Bazley's bounds for a two-electron quantum dot

Two electrons in ℝ² have H = ½(p₁² + p₂² + r₁² + r₂²) + V in oscillator units, with V = 0.5/r at distance r. In effective atomic units that is ω = 4. E is the lowest level with relative angular momentum 2 (a singlet) and an unexcited centre of mass.

Bounds are rounded outwards (lower ones down, upper ones up). Gaps and other percentages come from the printed numbers.

Write the state as f(r) times the free r² exp(−r²/4). On f, H = 4 + K + V, and means ⟨…⟩ have the weight r⁵ exp(−r²/2). Here Krᵏ = k rᵏ − k(k + 4) rᵏ⁻², so Kr² = −12 + 2r² and Kr⁴ = −32r² + 4r⁴. ⟨Krᵏ⟩ = 0 and ⟨r⟩ = μ = (15/8)√(π/2) ≈ 2.349964 give ⟨r⁻¹⟩ = (1/5)μ, ⟨r²⟩ = 6, ⟨r³⟩ = 7μ, ⟨r⁴⟩ = 48, ⟨r⁵⟩ = 63μ, ⟨r⁶⟩ = 480, ⟨r⁷⟩ = 693μ, ⟨r⁸⟩ = 5760 and ⟨r⁹⟩ = 9009μ.

K has eigenfunctions f₀ = 1, f₁ = 1 − (1/6)r² and f₂ = 1 − (1/3)r² + (1/48)r⁴, at 0, 2 and 4, and ⟨f₁²⟩ = ⟨1 − (1/3)r² + (1/36)r⁴⟩ = 1 − 2 + 4/3 = 1/3 and ⟨f₂²⟩ = ⟨1 − (2/3)r² + (11/72)r⁴ − (1/72)r⁶ + (1/2304)r⁸⟩ = 1 − 4 + 22/3 − 20/3 + 5/2 = 1/6. If P projects on the first n, Schwarz's inequality gives Bazley's V ≥ P(PV⁻¹P)⁻¹P. K plus this smaller operator is an n × n matrix with all other levels untouched, so its levels are lower bounds. V⁻¹ = r/0.5 needs
⟨f₀|r|f₀⟩ = ⟨r⟩ = μ
⟨f₀|r|f₁⟩ = ⟨r − (1/6)r³⟩ = μ − (7/6)μ = −(1/6)μ
⟨f₁|r|f₁⟩ = ⟨r − (1/3)r³ + (1/36)r⁵⟩ = μ − (7/3)μ + (7/4)μ = (5/12)μ
⟨f₀|r|f₂⟩ = ⟨r − (1/3)r³ + (1/48)r⁵⟩ = μ − (7/3)μ + (21/16)μ = −(1/48)μ
⟨f₁|r|f₂⟩ = ⟨r − (1/2)r³ + (11/144)r⁵ − (1/288)r⁷⟩ = μ − (7/2)μ + (77/16)μ − (77/32)μ = −(3/32)μ
⟨f₂|r|f₂⟩ = ⟨r − (2/3)r³ + (11/72)r⁵ − (1/72)r⁷ + (1/2304)r⁹⟩ = μ − (14/3)μ + (77/8)μ − (77/8)μ + (1001/256)μ = (187/768)μ.
Normalized, V⁻¹ ≈ [[4.700, −1.357, −0.2398], [−1.357, 5.875, −1.869], [−0.2398, −1.869, 6.866]], which is inverted before rounding.
n = 1 gives the level 0.5/(μ) ≈ 0.213 < 2, so E − 4 ≥ 0.212.
For n = 2, inverting and adding K gives [[0.228, 0.053], [0.053, 2.182]], with lowest eigenvalue 1.205 − √(0.977² + 0.053²) ≈ 0.227 < 4, so E − 4 ≥ 0.226.
For n = 3, inverting and adding K gives [[0.232, 0.061, 0.025], [0.061, 2.203, 0.057], [0.025, 0.057, 4.162]], with lowest eigenvalue 0.230 < 6, so E − 4 ≥ 0.229.

From above, ⟨1/r − (1/6)r⟩ = (1/5)μ − (1/6)μ = (1/30)μ and ⟨1/r − (1/3)r + (1/36)r³⟩ = (1/5)μ − (1/3)μ + (7/36)μ = (11/180)μ give the Ritz matrix [[0.235, 0.068], [0.068, 2.215]], with lowest eigenvalue 1.225 − √(0.99² + 0.068²) ≈ 0.233. Here are the bounds on E − 4, with gaps relative to V's shift of this level, about 0.232.
n | lower | upper | gap
1 | 0.212 | 0.235 | 9.9%
2 | 0.2265 | 0.2327 | 2.7%
4 | 0.2308 | 0.2324 | 0.69%
8 | 0.23197 | 0.23228 | 0.13%
16 | 0.232207 | 0.232267 | 0.026%
32 | 0.232254 | 0.232266 | 0.0052%
The last step divides the gap by 0.026/0.0052 ≈ 5.0 ≈ 2^2.3, and 97% of the rest is the lower bound's, measured from the middle of the final enclosure. Even functions miss the cusp f′(0)/f(0) = 1/10. Inner projections and Rayleigh–Ritz on 6 powers of r, odd ones included (20 ms), give 0.2322656530 ≤ E − 4 ≤ 0.2322656605. Altogether 4.2322656530 ≤ E ≤ 4.2322656605.